Intensity-dependent Rabi model with a Kerr term: can a converged truncation be trusted?

A doublet (σz = ±1, σ₊ = σ₋† = |↑⟩⟨↓|) couples to an untruncated oscillator a. In units of a's quantum,
H = a†a + 10σz + 0.0005a†²a² + 0.45(a√(a†a) + √(a†a)a†)(σ₊ + σ₋).
Among the states that H connects to |0,↓⟩ (no quanta), the lowest level seems to settle when a few are kept. Is that plateau the sector's ground energy?

Bounds are rounded outwards (lower ones down, upper ones up). Gaps and percentages come from the printed numbers, and the percentage for the plateau is rounded up.

a√(a†a)σ₊ annihilates |0,↓⟩, and √(a†a)a†σ₊ and √(a†a)a†σ₋ alternately generate |0,↓⟩, |1,↑⟩, |2,↓⟩, |3,↑⟩, |4,↓⟩, …. In this chain d(n) = ⟨n|H|n⟩ and β(n) = ⟨n−1|H|n⟩², counting sites from 0.
|2j,↓⟩: d(2j) = 2j − 10 + 0.0005(2j)(2j−1) = 0.002j² + 1.999j − 10, β(2j) = 0.2025(2j)².
|2j+1,↑⟩: d(2j+1) = (2j+1) + 10 + 0.0005(2j+1)(2j) = 0.002j² + 2.001j + 11, β(2j+1) = 0.2025(2j+1)².
Thus d = −10, 11, −7.999, 13.003, −5.994, 15.01, −3.985, 17.021, … and β = 0, 0.2025, 0.81, 1.8225, 3.24, 5.0625, 7.29, 9.9225, ….

Cut after sites 1, 2, 3, 4, 6 and 8, the chain gives the upper bounds −10.00963843, −10.00982675, −10.00983463, −10.00983493, −10.00983494 and −10.00983494.

Further along, a flat wave of alternating sign has about this energy:
n | (d(n) + d(n+1))/2 | β(n+1) | β(n+2) | mean d minus both √β
2 | 2.502 | 1.8225 | 3.24 | −0.648
4 | 4.508 | 5.0625 | 7.29 | −0.442
10 | 10.55 | 24.5025 | 29.16 | 0.200
20 | 20.7 | 89.3025 | 98.01 | 1.35
40 | 41.3 | 340.4025 | 357.21 | 3.95
100 | 105.5 | 2065.7025 | 2106.81 | 14.2
200 | 220.5 | 8181.2025 | 8262.81 | 39.2
400 | 480.5 | 32562.2025 | 32724.81 | 119

For any weight q > 0, a link can lower the energy by at most qψ(n)² + (β/q)ψ(n−1)², by a completed square. So H ≥ diag R, with R(n) = d(n) − q(n) − β(n+1)/q(n+1) and q(0) = 0. The weights q(2j) = 0.75(2j) and q(2j+1) = 0.9(2j+1) give
R(2j) = 0.002j² + 1.999j − 10 − 0.75(2j) − 0.225(2j+1) = 0.002j² + 0.049j − 10.225,
R(2j+1) = 0.002j² + 2.001j + 11 − 0.9(2j+1) − 0.27(2j+2) = 0.002j² − 0.339j + 9.56.
So the lowest energy is E ≥ R(0) = −10.225.

Now keep up to 6 sites exact. For the tail, q(2j) = 0.5(2j) and q(2j+1) = 0.75(2j+1) give
R(2j) = 0.002j² + 1.999j − 10 − 0.5(2j) − 0.27(2j+1) = 0.002j² + 0.459j − 10.27,
R(2j+1) = 0.002j² + 2.001j + 11 − 0.75(2j+1) − 0.405(2j+2) = 0.002j² − 0.309j + 9.44.
Beyond site 5, R(n) ≥ R(6) = −8.875 ≥ x = −10.00985, so there the pivots of H − x, eliminated inwards by p(n) = d(n) − x − β(n+1)/p(n+1), are at least q(n). From q(6) = 3, rounding down:
p(5): 25.01985 − 7.29/3 → 22.58985
p(4): 4.01585 − 5.0625/22.58985 → 3.79174
p(3): 23.01285 − 3.24/3.79174 → 22.15836
p(2): 2.01085 − 1.8225/22.15836 → 1.9286
p(1): 21.00985 − 0.81/1.9286 → 20.58985
p(0): 0.00985 − 0.2025/20.58985 → 0.00001
All are positive, so E ≥ −10.00985. Each row below is a separate certificate, whose pivots keep more digits than the worked ones. With S = d(0) − E ≈ 0.00983:
last site kept | lower (pivots) | upper (chain cut there) | gap/S | time
1 | −10.01003 | −10.00963 | 0.041 | 4 ms
2 | −10.00996 | −10.00982 | 0.014 | 4 ms
3 | −10.00983526 | −10.00983463 | 6.4e-5 | 4 ms
4 | −10.00983510 | −10.00983493 | 1.7e-5 | 3 ms
5 | −10.0098349487 | −10.0098349467 | 2.0e-7 | 3 ms

So the plateau is the lowest level, to within 0.00009% of S. The last trial state peaks on site 0, |0,↓⟩, with ⟨a†a⟩ ≈ 6.87e-4 and ⟨σz⟩ ≈ −0.999 (uncertified). The first bound is short by 2189% of S.